Sturmian bounds for Li₂H₄⁹⁺ as an evenly spaced chain

Nuclei 1–6, of charges 3, 1, 1, 1, 1, 3, are fixed on the z axis at 0, 0.5, 1, 1.5, 2 and 2.5. An electron in ℝ³, at distances r₁, …, r₆ from them, has H = −½Δ − 3/r₁ − 1/r₂ − 1/r₃ − 1/r₄ − 1/r₅ − 3/r₆ in atomic units. We enclose its ground energy E.

Bounds are rounded outwards (lower ones down, upper ones up), and the ratios Mv/v up for E's lower bound and down for its upper one. Gaps and percentages of −E come from the printed bounds.

The point group D∞h makes the sites within {1,6}, {2,5} and {3,4} equivalent. The table gives the distances Rᵢⱼ, the potential of the other charges Zⱼ, and ⟨H⟩ (rounded up) in each nucleus's own 1s orbital. Distances, overlaps and matrices are shown rounded, but used unrounded.
site | to 1 | to 2 | to 3 | to 4 | to 5 | to 6 | Σ Zⱼ/Rᵢⱼ | 1s energy
1 | 0 | 0.5 | 1 | 1.5 | 2 | 2.5 | 5.37 | −9.60
2 | 0.5 | 0 | 0.5 | 1 | 1.5 | 2 | 11.2 | −6.81
3 | 1 | 0.5 | 0 | 0.5 | 1 | 1.5 | 10.0 | −6.96
Site 1 gives E ≤ −9.60, and merging all 10 units of charge gives E ≥ −50.

In the inner product of −½Δ + k²/2, k/rᵢ = Σₙ Pᵢₙ/n, where Pᵢₙ projects on the n² Sturmians of shell n about site i (hydrogen orbitals, all with exponent k). So H ≥ −k²/2 exactly when K = Σ ZᵢPᵢₙ/n is at most k (Birman–Schwinger). Past shell N, replacing 1/n by 1/(N+1) raises K and gives a lower bound on E, while replacing it by 0 gives an upper bound. As Σₙ Pᵢₙ = 1, either leaves a finite matrix.

For N = 1, K ≤ 5 + ½Σ ZᵢPᵢ₁, and that sum's nonzero eigenvalues are those of Mᵢⱼ = S(Rᵢⱼ)Zⱼ, with the overlap S(R) = (1+kR)e^(−kR). For a positive v, the top one lies between the least and greatest (Mv)ᵢ/vᵢ (Collatz–Wielandt). At k = 6.6, S(0.5) = 0.159, S(1) = 0.010, S(1.5) = 0.00055 and the rest are under 0.0005. Here are M, with its columns summed over equivalent sites, and a v:
M | 1,6 | 2,5 | 3,4 | v | Mv/v
1 | 3.000 | 0.159 | 0.011 | 1 | 3.170
2 | 0.476 | 1.001 | 0.169 | 1 | 1.646
3 | 0.033 | 0.169 | 1.159 | 1 | 1.361
So K ≤ 5 + 3.170/2 ≤ 6.6, and E ≥ −21.78.
For the upper bound, K ≥ Σ ZᵢPᵢ₁. At k = 3.4, S(0.5) = 0.493, S(1) = 0.147, S(1.5) = 0.037, S(2) = 0.0087 and S(2.5) = 0.0019. Here are M, with its columns summed over equivalent sites, and a v:
M | 1,6 | 2,5 | 3,4 | v | Mv/v
1 | 3.006 | 0.502 | 0.184 | 3 | 3.401
2 | 1.506 | 1.037 | 0.640 | 2 | 3.615
3 | 0.552 | 0.640 | 1.493 | 1 | 4.429
So K reaches 3.401 ≥ 3.4, and E ≤ −5.78.

More shells, with k tuned, give these bounds in interval arithmetic. Only functions invariant under D∞h are needed, as the ground state is positive.
N | functions | tail 10/(N+1) | lower | upper | gap/(−E) | time
1 | 3 | 5 | −21.3 | −5.9 | 150% | 30 ms
2 | 9 | 10/3 | −14.9 | −7.2 | 75% | 20 ms
3 | 18 | 5/2 | −12.6 | −8.2 | 43% | 20 ms
4 | 30 | 2 | −11.5 | −8.9 | 25% | 30 ms
6 | 63 | 10/7 | −10.66 | −9.75 | 8.8% | 30 ms
8 | 108 | 10/9 | −10.46 | −10.07 | 3.8% | 50 ms
12 | 234 | 10/13 | −10.36 | −10.23 | 1.3% | 0.1 s
16 | 408 | 10/17 | −10.332 | −10.279 | 0.51% | 0.3 s
20 | 630 | 10/21 | −10.323 | −10.294 | 0.28% | 0.6 s
From N = 12 to 20 the gap falls like N^−2.9. The upper bound passes site 1's −9.60 by N = 6. An uncertified Ritz calculation in 312 Gaussians gives −10.311.

A cut only misprices the weight beyond it. Here, uncertified, are the N = 20 trial state's weights ⟨Pᵢₙ⟩ in percent, the Gaussians' ⟨1/rᵢ⟩ = −∂E/∂Zᵢ, and the same derivative of the N = 2 lower bound.
site | n=1 | 2 | 3 | 4 | 5 | n>5 | ⟨1/rᵢ⟩ | at N=2
1 | 31.8 | 11.6 | 6.7 | 5.7 | 7.3 | 36.9 | 1.50 | 3.36
2 | 24.5 | 19.5 | 12.4 | 7.0 | 12.7 | 23.9 | 1.43 | 2.08
3 | 13.9 | 18.6 | 25.9 | 14.4 | 13.6 | 13.6 | 1.24 | 1.73
So ⟨−½Δ⟩ ≈ −10.31 + 6×1.50 + 2×1.43 + 2×1.24 ≈ 4.0. Cutting only some sites from 20 shells to 2 drops the lower bound from −10.33 to −12.54 for {1,6} (21% of −E), −10.87 for {2,5} (5.2%) and −10.85 for {3,4} (5.1%).

Changing the charge of {3,4}, at N = 20:
charge | E
0.25 | [−8.693, −8.652]
0.5 | [−9.199, −9.161]
0.75 | [−9.736, −9.702]
1 | [−10.323, −10.294]
1.25 | [−10.985, −10.961]
1.5 | [−11.757, −11.740]
E is concave in it, with slope −2⟨1/r₃⟩. So the chords from 1 to 0.75 and 1.25 prove 1.1 ≤ ⟨1/r₃⟩ ≤ 1.39.